The Hartree–Fock weight in triplet HOAs, from energy moments

HOAs lies in the yz plane, with z pointing from O to As and H on the +y side. It has O–H = 0.97 Å, O–As = 1.80 Å and ∠HOAs = 112°. Ĥ is the Coulomb Hamiltonian of 12 electrons (30 more are frozen) in 9 orbitals: 12a′² 13a′² 14a′² 5a″² 15a′² 16a′¹ 6a″¹ of Hartree–Fock (ROHF) in cc-pVDZ, and the 2 virtual combinations closest to the STO-3G space. Its rounded integrals define a finite-basis problem, not the continuum one. Energies are in mEh, with totals counted from E(ROHF) = −2309.600 Eh. The spin-averaged Fock levels are 12a′ −1324 (76% on O), 13a′ −757 (56% on As), 14a′ −617 (64% on O), 5a″ −518 (93% on O), 15a′ −486 (55% on O), 16a′ −142 (97% on As), 6a″ −130 (94% on As), 17a′ 302 (67% on As) and 18a′ 580 (59% on H). Percentages are uncertified weights of orbitals on atoms and, below, of vectors in excitations i → a of the ROHF determinant (only the largest are listed).

ψ is the lowest of 1722 ³A″ states (in Cs), with energy E₀. Bound w = |⟨Φ|ψ⟩|², for the ROHF determinant Φ, from its Lanczos coefficients a_k (diagonal) and b_k, which encode its energy moments, and a sharp floor under the second level. Bounds are rounded outwards. Widths are taken from the printed bounds; other table entries, intermediate steps and diagnostics use unrounded values.

As exceptions, (V/D)², the share of the variance and the share of the slack come from the printed numbers.

The second ³A″ level (91% 15a′ → 16a′), rounded down, is β = 149. A verified Cholesky factorization of Ĥ − β plus a rank-one term proves that only ψ lies below it (this step needs the whole matrix, and is not timed below). So w is Φ's whole weight below 149. These are the heaviest excitations in ψ, each with the norm V and mean energy D of its part of ĤΦ, and the first-order weight (V/D)² (all uncertified):
excitation | coupling V | energy D | (V/D)² | weight in ψ
15a′² → 17a′² | 96 | 988 | 0.0094 | 0.0070
5a″ 15a′ → 6a″ 17a′ | 59 | 948 | 0.0039 | 0.0044
5a″ → 6a″ | 0 | – | 0 | 0.0034
14a′² → 18a′² | 91 | 1763 | 0.0027 | 0.0028
13a′ 14a′ → 18a′² | 93 | 2000 | 0.0022 | 0.0026

Their V² make up 32% of the variance, b₁² = 305.14². With a₁ = 0, Cantelli's inequality gives w ≥ 149²/(149² + 305.14²) ≈ 0.192. Next, a₂ = 1935.36, so the Ritz values are 967.68 ∓ √(967.68² + 305.14²) = −46.97 and 1982.33. As E₀ is below the first, averaging (Ĥ − 1982.33)² in Φ gives w ≤ (305.14² + 1982.33²)/2029.30² ≈ 0.977 (Gauss). For the other side, the pivots of the Lanczos matrix minus β start from d₁ = −149, with d₂ = 1935.36 − 149 + 305.14²/149 = 2411.3. Closing the chain with a* = β + b₂²/d₂ = 149 + 723.01²/2411.3 = 365.8 makes β an eigenvalue, with the levels −101.4, 149 and 2253.6 (Gauss–Radau) and the lowest eigenvector (1, −0.3324, 0.5144). No spectrum with these moments has less weight below β (Chebyshev–Markov–Stieltjes), so w ≥ 1/(1 + 0.3324² + 0.5144²) ≈ 0.727.

Repeating this for 10 steps (11 ms to find a_k and b_k), the lowest levels also enclose E₀ (Lehmann, Ritz). The last column uses the uncertified w = 0.95901:
k | a_k | b_k | d_k | a* | E₀ ≥ | E₀ ≤ | w ≥ | w ≤ | width/(1 − w)
1 | 0 | 305 | −149 | −476 | −624.9 | 0 | 0.192 | 1 | 20
2 | 1935 | 723 | 2411 | 366 | −101.5 | −46.9 | 0.727 | 0.977 | 6.1
3 | 2605 | 1330 | 2239 | 939 | −65.4 | −51.9 | 0.888 | 0.970 | 2.0
4 | 3185 | 1610 | 2245 | 1304 | −58.1 | −53.4 | 0.933 | 0.967 | 0.83
5 | 3604 | 1961 | 2300 | 1821 | −56.1 | −54.0 | 0.947 | 0.965 | 0.44
6 | 4139 | 1954 | 2318 | 1796 | −55.32 | −54.36 | 0.9538 | 0.9629 | 0.22
7 | 3698 | 1876 | 1902 | 2000 | −55.04 | −54.54 | 0.9564 | 0.9617 | 0.13
8 | 3560 | 1719 | 1560 | 2044 | −54.94 | −54.67 | 0.9574 | 0.9607 | 0.081
9 | 3751 | 1771 | 1707 | 1986 | −54.89 | −54.75 | 0.9580 | 0.9600 | 0.049
10 | 3914 | 1665 | 1928 | 1587 | −54.852 | −54.787 | 0.95849 | 0.95948 | 0.024

At k = 3, 87% of the slack is in the lower bound, whose spectrum puts 0.088 at 149. The true second level has 0.00019, and the heaviest excited levels have 0.0046 at 183 (83% 5a″ → 6a″), 0.0012 at 437 (50% 15a′ → 17a′) and 0.0014 at 701 (21% 13a′ → 17a′), uncertified. Lowering β to 47 or −14 would leave w ≥ 0.722 or 0.292. Knowing E₀ = −54.82 would give Eckart's w ≥ 149/203.82 ≈ 0.731, and Gordon's w ≤ 1/(1 + (54.82/305.14)²) ≈ 0.969, and then [0.932, 0.964] at k = 2, [0.951, 0.962] at k = 3 and [0.9561, 0.9607] at k = 4.

Varying O–As, with new orbitals each time:
O–As | b₁ | a₂ | b₂ | β | w ≥ (Cantelli) | w at k = 2 | w later | heaviest excitation
1.60 Å | 304 | 2098 | 736 | 174 | 0.247 | [0.785, 0.981] | [0.9674, 0.9703] at k = 7 | 0.31% 15a′² → 17a′²
1.80 Å | 305 | 1935 | 723 | 149 | 0.192 | [0.727, 0.977] | [0.9574, 0.9607] at k = 8 | 0.70% 15a′² → 17a′²
2.10 Å | 302 | 1746 | 745 | 94 | 0.088 | [0.547, 0.973] | [0.9318, 0.9356] at k = 10 | 2.0% 15a′² → 17a′²
2.40 Å | 300 | 1620 | 781 | 35 | 0.013 | [0.266, 0.969] | [0.8814, 0.8860] at k = 13 | 4.9% 15a′² → 17a′²
2.90 Å | 302 | 1492 | 837 | −31 | none | [0.015, 0.964] | [0.7046, 0.7082] at k = 18 | 14% 15a′ → 17a′

So w falls at each step from 1.60 Å to 2.90 Å.